Four strictly correlated electrons in a row of two Gaussian dots

On a continuous line, the density ρ is a sum of normalized peaks, with weights 1 for exp(−x²) and 3 for exp(−(x − 4)²). Pairs at distance d repel with w = exp(−d/5)/d. V is the least mean repulsion of any plan, a joint distribution of the four positions with density ρ.

Bounds on the repulsion are rounded outwards (lower ones down, upper ones up), but the terms of a sum to the nearest. Gaps come from the printed numbers.

Let N(x) be the mean number to the left of x. For falling, convex w, Seidl's plan is optimal (Colombo, De Pascale and Di Marino): draw t uniformly from (0, 1), and put the electrons where N(x) = t, t + 1, t + 2 and t + 3. It keeps the count in every interval as steady as whole numbers allow. Here the electrons' territories meet at x = 1.88, 3.70 and 4.30.

To bound its energy, cut t into K equal slices. Since w is convex, a pair's mean repulsion in a slice is at least w at its mean distance (Jensen), and at most the chord of w there, drawn across all distances that the positions' ranges allow (w at the least, if they are unbounded). For K = 5, with the chords from unrounded positions:
t | ranges of the positions | mean positions | repulsion ≥ | ≤
0 to 0.2 | −∞ to −0.60, 1.88 to 2.94, 3.70 to 3.82, 4.30 to 4.44 | −0.990, 2.637, 3.759, 4.371 | 0.133 + 0.081 + 0.064 + 0.712 + 0.408 + 1.446 ≥ 2.84 | 3.30
0.2 to 0.4 | −0.60 to −0.18, 2.94 to 3.21, 3.82 to 3.94, 4.44 to 4.60 | −0.376, 3.088, 3.881, 4.516 | 0.144 + 0.100 + 0.077 + 1.076 + 0.526 + 1.387 ≥ 3.31 | 3.50
0.4 to 0.6 | −0.18 to 0.18, 3.21 to 3.40, 3.94 to 4.06, 4.60 to 4.79 | 0.000, 3.314, 4.000, 4.686 | 0.156 + 0.112 + 0.084 + 1.271 + 0.554 + 1.271 ≥ 3.44 | 3.62
0.6 to 0.8 | 0.18 to 0.60, 3.40 to 3.56, 4.06 to 4.18, 4.79 to 5.06 | 0.38, 3.48, 4.12, 4.91 | 0.174 + 0.127 + 0.089 + 1.375 + 0.525 + 1.081 ≥ 3.37 | 3.56
0.8 to 1 | 0.60 to 1.88, 3.56 to 3.70, 4.18 to 4.30, 5.06 to ∞ | 0.98, 3.63, 4.24, 5.37 | 0.2221 + 0.1598 + 0.0947 + 1.4511 + 0.4058 + 0.7059 ≥ 3.03 | 3.81

Averaging over the slices, with the last upper bound standing for V in gap/V:
K | V ≥ | V ≤ | gap/V | time
1 | 3.05 | no bound | – | 0.01 s
2 | 3.14 | 5.48 | 73% | 0.01 s
5 | 3.198 | 3.558 | 11% | 0.02 s
20 | 3.219 | 3.251 | 0.99% | 0.2 s
100 | 3.22198 | 3.22423 | 0.070% | 0.4 s
500 | 3.222142 | 3.222363 | 0.0069% | 2 s

The dual certificate is the Kantorovich potential u, whose slope at x is the leftward force from the other electrons when one is at x. With u(−∞) = 0, uncertified and from unrounded positions:
x | ρ | N(x) | the others | u′ | u
−1.5 | 0.059 | 0.017 | 2.2, 3.7, 4.3 | 0.11 | 0.27
−1 | 0.21 | 0.079 | 2.6, 3.7, 4.4 | 0.12 | 0.33
−0.5 | 0.44 | 0.240 | 3.0, 3.8, 4.5 | 0.14 | 0.39
0 | 0.56 | 0.500 | 3.3, 4.0, 4.7 | 0.16 | 0.47
0.5 | 0.44 | 0.760 | 3.5, 4.2, 5.0 | 0.20 | 0.56
1 | 0.21 | 0.921 | 3.6, 4.3, 5.4 | 0.25 | 0.67
1.5 | 0.063 | 0.984 | 3.7, 4.3, 5.8 | 0.35 | 0.81
2 | 0.041 | 1.005 | −1.8, 3.7, 4.3 | 0.45 | 1.02
2.5 | 0.18 | 1.051 | −1.2, 3.7, 4.3 | 0.86 | 1.33
3 | 0.62 | 1.236 | −0.5, 3.8, 4.5 | 1.77 | 1.97
3.5 | 1.3 | 1.719 | 0.4, 4.1, 4.9 | 2.88 | 3.16
4 | 1.7 | 2.500 | 0.0, 3.3, 4.7 | −0.05 | 4.05
4.5 | 1.3 | 3.281 | −0.4, 3.1, 3.9 | −3.00 | 3.09
5 | 0.62 | 3.764 | 0.5, 3.5, 4.2 | −1.88 | 1.85
5.5 | 0.18 | 3.949 | 1.2, 3.7, 4.3 | −0.97 | 1.16

Moving the peaks, with their shapes fixed (K = 200):
centres | V ≥ | V ≤
0, 2 | 4.10706 | 4.10800
0, 3 | 3.48005 | 3.48088
0, 6 | 3.0142 | 3.0153
0, 8 | 2.9346 | 2.9357